Two-sided bounds on the four lowest S levels of charges −2, −1, +4 with masses 2, 1, ∞

Particles 1, 2 and 3 have charges −2, −1, +4 and masses 2, 1, ∞, and move in continuous space. With ħ = 1,
H = p₁²/4 + p₂²/2 − 8/r₁ − 4/r₂ + 2/r₁₂,
where r₁ and r₂ are measured from particle 3.
The S sector has L = 0 and even parity. Its continuum starts at E∞ = −64, the 1s energy of the pair (1, 3). Enclose its lowest levels E₁ ≤ E₂ ≤ E₃ ≤ E₄, relative to the binding energies Bₖ = E∞ − Eₖ.

Bounds and the final ranges are rounded outwards (lower ends down, upper ends up). Gaps, shortfalls and percentages in the text come from the printed numbers, unless stated otherwise.

Dropping the repulsion. Removing the positive term 2/r₁₂ lowers every level and leaves the hydrogenic energies −64/n₁² − 8/n₂², of which those with both particles above 1s lie in the continuum. So E₁ ≥ −72.0000 (1s1s), E₂ ≥ −66.0000 (1s2s), E₃ ≥ −64.8889 (1s3s), E₄ ≥ −64.5000 (1s4s) and E₅ ≥ −64.3200 (1s5s). Particle 1's orbital is named first. The radial functions begin 1s ∝ exp(−16r₁), 1s ∝ exp(−4r₂), 2s ∝ (1 − 2r₂) exp(−2r₂), 3s ∝ (1 − (8/3)r₂ + 1.19r₂²) exp(−(4/3)r₂) and 4s ∝ (1 − 3r₂ + 2r₂² − (1/3)r₂³) exp(−r₂).

Bazley's projection. Part of the repulsion can be put back: summed over the lowest j of these states, Cauchy–Schwarz gives 1/r₁₂ ≥ Σ |m⟩(D⁻¹)ₘₙ⟨n| with Dₘₙ = ⟨m|r₁₂|n⟩. For 1s1s, 1s2s, 1s3s and 1s4s,
D ≈ [0.390, −0.137, −0.0594, −0.0359; −0.137, 1.50, −0.462, −0.196; −0.0594, −0.462, 3.38, −0.949; −0.0359, −0.196, −0.949, 6.00],
2D⁻¹ ≈ [5.36, 0.560, 0.193, 0.0810; 0.560, 1.47, 0.235, 0.0886; 0.193, 0.235, 0.659, 0.113; 0.0810, 0.0886, 0.113, 0.355],
whose diagonal keeps 72%, 76%, 76% and 72% of their mean repulsions 7.42, 1.93, 0.868 and 0.491. Adding such a matrix, unrounded, to the j energies and diagonalizing gives the bounds below, for some of the j tried. States left out keep their energies, and are named in brackets where they set a bound.
j | up to | E₁ ≥ | E₂ ≥ | E₃ ≥ | E₄ ≥ | E₅ ≥
1 | 1s1s | −66.8686 | −66.0000 (1s2s) | −64.8889 (1s3s) | −64.5000 (1s4s) | −64.3200 (1s5s)
2 | 1s2s | −66.8061 | −64.8889 (1s3s) | −64.5198 | −64.5000 (1s4s) | −64.3200 (1s5s)
3 | 1s3s | −66.7895 | −64.5983 | −64.5000 (1s4s) | −64.3200 (1s5s) | −64.2223 (1s6s)
4 | 1s4s | −66.7827 | −64.5981 | −64.3200 (1s5s) | −64.2499 | −64.2223 (1s6s)
5 | 1s5s | −66.7793 | −64.5978 | −64.2504 | −64.2223 (1s6s) | −64.1633 (1s7s)
6 | 1s6s | −66.7774 | −64.5976 | −64.2504 | −64.1633 (1s7s) | −64.1367
7 | 1s7s | −66.7761 | −64.5974 | −64.2504 | −64.1367 | −64.1250 (1s8s)
8 | 1s8s | −66.7753 | −64.5973 | −64.2504 | −64.1367 | −64.0988 (1s9s)
9 | 1s9s | −66.7747 | −64.5972 | −64.2504 | −64.1367 | −64.0859
16 | 1s16s | −66.7732 | −64.5970 | −64.2503 | −64.1367 | −64.0859

Temple and Lehmann. Take the bound on E₅ as ρ = −64.0859. No level lies between E₄ and ρ, so (H − E₄)(H + 64.0859) ≥ 0. Any ψ with ⟨H⟩ < −64.0859 and variance σ² then gives E₄ ≥ ⟨H⟩ − σ²/(−64.0859 − ⟨H⟩). Temple's bound uses the fourth Rayleigh–Ritz function, and Lehmann's the function that maximizes the right-hand side, among
ψ = P(Ω) exp(−16r₁ − 0.38r₂) + P(Ω − 2) exp(−16r₁ − 2.5r₂) + P(Ω − 1) exp(−18r₁ − 18r₂),
where each P(n) is any polynomial of degree n in r₁, r₂, r₁₂ (absent for n < 0). For φ = exp(−16r₁ − 0.38r₂), with θᵢ the angle at particle i,
Hφ/φ ≈ −64.0722 − 3.62/r₂ + 2/r₁₂,
[H, r₁₂]φ/φ ≈ −1.5/r₁₂ + 8 cos θ₁ + 0.38 cos θ₂,
so a factor 1 + (4/3)r₁₂ cancels φ's pole at r₁₂ = 0. The table gives the Ritz upper bound, that function's variance, the two lower bounds, and the gap from Lehmann to Ritz.
Ω | terms | Ritz | σ² | Temple | Lehmann | gap/B₄ | seconds
1 | 5 | 20.67 | 14600 | – | – | – | 0.01
2 | 15 | −64.04 | 9.84 | – | – | – | 0.02
3 | 34 | −64.122 | 0.231 | −70.6 | −64.145 | 0.18 | 0.05
4 | 65 | −64.1264 | 0.0436 | −65.3 | −64.1342 | 0.061 | 0.2
5 | 111 | −64.1269 | 0.00199 | −64.176 | −64.1289 | 0.016 | 0.5
6 | 175 | −64.126933 | 1.874e-4 | −64.1316 | −64.12718 | 0.0019 | 1
7 | 260 | −64.126934 | 6.00e-6 | −64.12709 | −64.126978 | 3.5e-4 | 3
Up to Ω = 2 the Ritz value exceeds −64.0859, so no lower bound is given. At Ω = 3, by the unrounded values, Lehmann gives up about 0.0044 in ⟨H⟩ to cut σ² from 0.231 to 8.56e-4. Interval arithmetic certifies −64.126978 ≤ E₄ ≤ −64.126934, and the upper bound gives the scale B₄ ≈ 0.1269.

A certificate of 11 terms:
ψ = (1 − 1.1r₂ + 0.33r₂² − 0.027r₂³) exp(−16r₁ − 0.38r₂) + (−0.71 − 1.2r₂ + 0.04r₁₂) exp(−16r₁ − 2.5r₂) + (−0.66r₂ − 4.8r₂² + 7.6r₂r₁₂ + 1.8r₁r₁₂) exp(−18r₁ − 18r₂)
has ⟨H⟩ ≈ −64.1196 and σ² ≈ 9.75e-4. Subtracting 9.75e-4/0.0337 gives E₄ ≥ −64.149, which is 0.17 B₄ short of the upper bound. Refitting without each term in turn, with unrounded coefficients, multiplies the shortfall by 1.7, 2.1, 2.8, 3.9, 1.3, 1.3, 1.0, 1.1, 1.0, 1.1, 1.1. With so few terms the bound is still weaker than Bazley's −64.1367.

Uncertified moments of three trial functions for E₄, where a cusp is the mean logarithmic slope of ψ at contact:
function | Ritz, Ω = 3 | Lehmann, Ω = 3 | Ritz, Ω = 7
⟨r₁⟩ | 0.09376 | 0.09375 | 0.09375
⟨r₂⟩ | 13.39 | 15.85 | 11.82
⟨r₁₂⟩ | 13.39 | 15.85 | 11.82
⟨1/r₁₂⟩ | 0.1221 | 0.06827 | 0.1263
cusp in r₁ (Kato's value: −16) | −16.00 | −16.00 | −16.00
cusp in r₂ (Kato's value: −4) | −8.030 | −3.728 | −4.000
cusp in r₁₂ (Kato's value: 4/3) | 1.00 | 1.20 | 1.32

Level 3. The lower bound on E₄, rounded down, now serves as ρ = −64.127, with
ψ = P(Ω) exp(−16r₁ − 0.51r₂) + P(Ω − 2) exp(−16r₁ − 2.9r₂) + P(Ω − 1) exp(−18r₁ − 18r₂). Its first term has Hφ/φ ≈ −64.130 − 3.49/r₂ + 2/r₁₂.
Ω | terms | Ritz | σ² | Temple | Lehmann | gap/B₃ | seconds
1 | 5 | −0.33 | 1400 | – | – | – | 0.01
2 | 15 | −64.210 | 0.522 | −70.5 | −64.296 | 0.38 | 0.03
3 | 34 | −64.22559 | 0.08127 | −65.05 | −64.2305 | 0.022 | 0.08
4 | 65 | −64.22678 | 0.0121 | −64.35 | −64.22711 | 0.0015 | 0.2
5 | 111 | −64.22682 | 4.84e-4 | −64.2317 | −64.22698 | 7.1e-4 | 0.6
6 | 175 | −64.2268309 | 5.69e-5 | −64.22741 | −64.226908 | 3.4e-4 | 1
7 | 260 | −64.2268309 | 7.48e-6 | −64.226906 | −64.226861 | 1.3e-4 | 4
Up to Ω = 1 the Ritz value exceeds −64.127, so no lower bound is given. So −64.226861 ≤ E₃ ≤ −64.2268309, and the upper bound gives the scale B₃ ≈ 0.2268.

A certificate of 10 terms:
ψ = (1 − 1.32r₂ + 0.566r₂² − 0.0694r₂³) exp(−16r₁ − 0.51r₂) + (−0.957 − 1.31r₂) exp(−16r₁ − 2.9r₂) + (−0.0392 − 0.433r₂ − 0.0945r₁ − 1.92r₂²) exp(−18r₁ − 18r₂)
has ⟨H⟩ ≈ −64.16367 and σ² ≈ 0.00246. Subtracting 0.00246/0.03667 gives E₃ ≥ −64.2308, which is 0.018 B₃ short of the upper bound. Refitted without each term in turn, the shortfall grows by factors of 3.0, 4.2, 7.3, 15, 3.2, 1.9, 1.1, 1.1, 1.0, 1.0.

What mattered for E₃. With the space at Ω = 5 restricted in one way at a time, the unrounded bounds lie this far from the unrounded Ritz value at Ω = 7, in units of B₃:
restriction | terms | Ritz above | Lehmann below
full space | 111 | 5.8e-6 | 6.4e-4
without exp(−16r₁ − 2.9r₂) | 91 | 4.5e-4 | 0.0012
without exp(−18r₁ − 18r₂) | 76 | 1.5e-4 | 7.2e-4
no r₁₂ in P | 46 | 0.0025 | 9.9e-4
even powers of r₁₂ in P | 69 | 2.7e-4 | 7.1e-4
P linear in r₁₂ | 77 | 4.8e-5 | 7.1e-4
P quadratic in r₁₂ | 96 | 7.3e-6 | 6.8e-4
exact cusps for each exponential | 68 | 0.0010 | 0.0010

Level 2. The lower bound on E₃, rounded down, now serves as ρ = −64.227, with
ψ = P(Ω) exp(−16r₁ − 1.7r₂) + P(Ω − 2) exp(−16r₁ − 5.2r₂) + P(Ω − 1) exp(−18r₁ − 18r₂). Its first term has Hφ/φ ≈ −65.445 − 2.3/r₂ + 2/r₁₂.
Ω | terms | Ritz | σ² | Temple | Lehmann | gap/B₂ | seconds
1 | 5 | −64.10 | 11.3 | – | – | – | 0.01
2 | 15 | −64.48 | 2.48 | −74.3 | −65.23 | 1.5 | 0.02
3 | 34 | −64.512 | 0.298 | −65.6 | −64.579 | 0.13 | 0.05
4 | 65 | −64.5155 | 0.0277 | −64.612 | −64.5198 | 0.0083 | 0.2
5 | 111 | −64.51571 | 0.00206 | −64.5229 | −64.51625 | 0.0010 | 0.4
6 | 175 | −64.515728 | 1.48e-4 | −64.51625 | −64.51584 | 2.2e-4 | 1
7 | 260 | −64.5157288 | 2.21e-5 | −64.515806 | −64.515764 | 6.8e-5 | 3
Up to Ω = 1 the Ritz value exceeds −64.227, so no lower bound is given. So −64.515764 ≤ E₂ ≤ −64.5157288, and the upper bound gives the scale B₂ ≈ 0.5157.

A certificate of 9 terms:
ψ = (1 − 1.74r₂ + 1.18r₂² − 0.409r₂³) exp(−16r₁ − 1.7r₂) + (−0.818 − 1.56r₂ + 0.135r₁₂) exp(−16r₁ − 5.2r₂) + (1.81r₂r₁₂ + 0.483r₁r₁₂) exp(−18r₁ − 18r₂)
has ⟨H⟩ ≈ −64.508 and σ² ≈ 0.0585. Subtracting 0.0585/0.281 gives E₂ ≥ −64.72, which is 0.40 B₂ short of the upper bound. Refitted without each term in turn, the shortfall grows by factors of 1.7, 1.6, 1.6, 2.5, 1.5, 1.6, 1.5, 1.1, 1.1. With so few terms the bound is still weaker than Bazley's −64.5970.

Lehmann's bound on E₂ at Ω = 5, with other proved values of ρ, each rounded down, and its shortfall from the upper bound −64.5157288:
level that ρ bounds, and how | ρ | E₂ ≥ | shortfall/B₂
E₃, Bazley, j = 3 | −64.5 | −64.526 | 0.020
E₃, Bazley, j = 16 | −64.251 | −64.51630 | 0.0011
E₃, as above | −64.227 | −64.51625 | 0.0010
Lehmann's method can also skip a level. Bazley gives E₄ ≥ −64.137, and if (H − E)(H + 64.137) is negative on a two-dimensional space, then two levels lie in between, so E₂ > E. At Ω = 5 that gives E₂ ≥ −64.51613, and cuts the shortfall from 0.0010 to 7.8e-4 B₂.

Level 1. The lower bound on E₂, rounded down, now serves as ρ = −64.52, with
ψ = P(Ω) exp(−16r₁ − 3.4r₂) + P(Ω − 1) exp(−27r₁ − 27r₂). Its first term has Hφ/φ ≈ −69.78 − 0.6/r₂ + 2/r₁₂.
Ω | terms | Ritz | σ² | Temple | Lehmann | gap/B₁ | seconds
0 | 1 | −65.4 | 23.7 | −93 | −93 | 13 | 0.01
1 | 5 | −66.03 | 9.46 | −72.3 | −69.1 | 1.4 | 0.01
2 | 14 | −66.12 | 1.99 | −67.4 | −66.46 | 0.16 | 0.01
3 | 30 | −66.130 | 0.435 | −66.41 | −66.195 | 0.031 | 0.04
4 | 55 | −66.13139 | 0.0849 | −66.185 | −66.1409 | 0.0045 | 0.2
6 | 140 | −66.13146 | 0.00191 | −66.1327 | −66.13164 | 8.4e-5 | 1
8 | 285 | −66.1314639 | 3.74e-5 | −66.131488 | −66.1314685 | 2.2e-6 | 4
At Ω = 2, by the unrounded values, Lehmann gives up about 0.0054 in ⟨H⟩ to cut σ² from 1.99 to 0.535. So −66.1314685 ≤ E₁ ≤ −66.1314639, and the upper bound gives the scale B₁ ≈ 2.131.

A certificate of 8 terms:
ψ = (1 + 0.94r₁₂ + 2.4r₂² − 1.5r₁r₂ + 1.5r₁r₁₂ − 1.3r₁₂² + 0.51r₁₂³) exp(−16r₁ − 3.4r₂) + (8.4r₁r₁₂) exp(−27r₁ − 27r₂)
has ⟨H⟩ ≈ −66.127 and σ² ≈ 0.269. Subtracting 0.269/1.607 gives E₁ ≥ −66.30, which is 0.079 B₁ short of the upper bound. Refitted without each term in turn, the shortfall grows by factors of 55, 9.0, 18, 1.9, 1.9, 4.3, 2.3, 1.6.

Where the slack in E₁ is. By quadrature, each range of the larger distance holds these shares of the Ritz function's probability and variance:
max(r₁, r₂) | probability at Ω = 4 | σ² at Ω = 2 | σ² at Ω = 4
below 0.03 | < 0.1% | 10.9% | 9.5%
0.03 to 0.1 | 0.6% | 54.3% | 63.1%
0.1 to 0.7 | 56.7% | 31.7% | 25.1%
0.7 to 2 | 41.7% | 2.9% | 1.6%
above 2 | 1.0% | 0.2% | 0.7%

Bazley's slack. At j = 16, with an eigenvector of about 0.968 1s1s − 0.24 1s2s − 0.056 1s3s − 0.026 1s4s + …, the bound E₁ ≥ −66.7732 falls short of the best upper bound by 0.30 B₁. By the unrounded bounds, adding the single state 2s2s recovers 0.0087% of the shortfall, 2p2p 0.59%, 2s3s 0.0010%, 2p3p 0.056%, 3s2s 0.0013% and 3p2p 0.091%. These gains needn't add, and these states together recover 0.91%.

What follows. Far out, particle 2 feels −2/r, so B = 2/ν² defines an effective quantum number ν. The last 3 columns show how far each lower bound falls short of the best upper one, divided by that level's scale.
k | Bₖ | ν | no repulsion | Bazley | Lehmann
1 | 2.1314639 to 2.1314685 | 0.968 to 0.969 | 2.8 | 0.30 | 2.2e-6
2 | 0.5157288 to 0.5157640 | 1.969 to 1.970 | 2.9 | 0.16 | 6.8e-5
3 | 0.2268309 to 0.2268610 | 2.969 to 2.970 | 2.9 | 0.10 | 1.3e-4
4 | 0.126934 to 0.126978 | 3.968 to 3.970 | 2.9 | 0.077 | 3.5e-4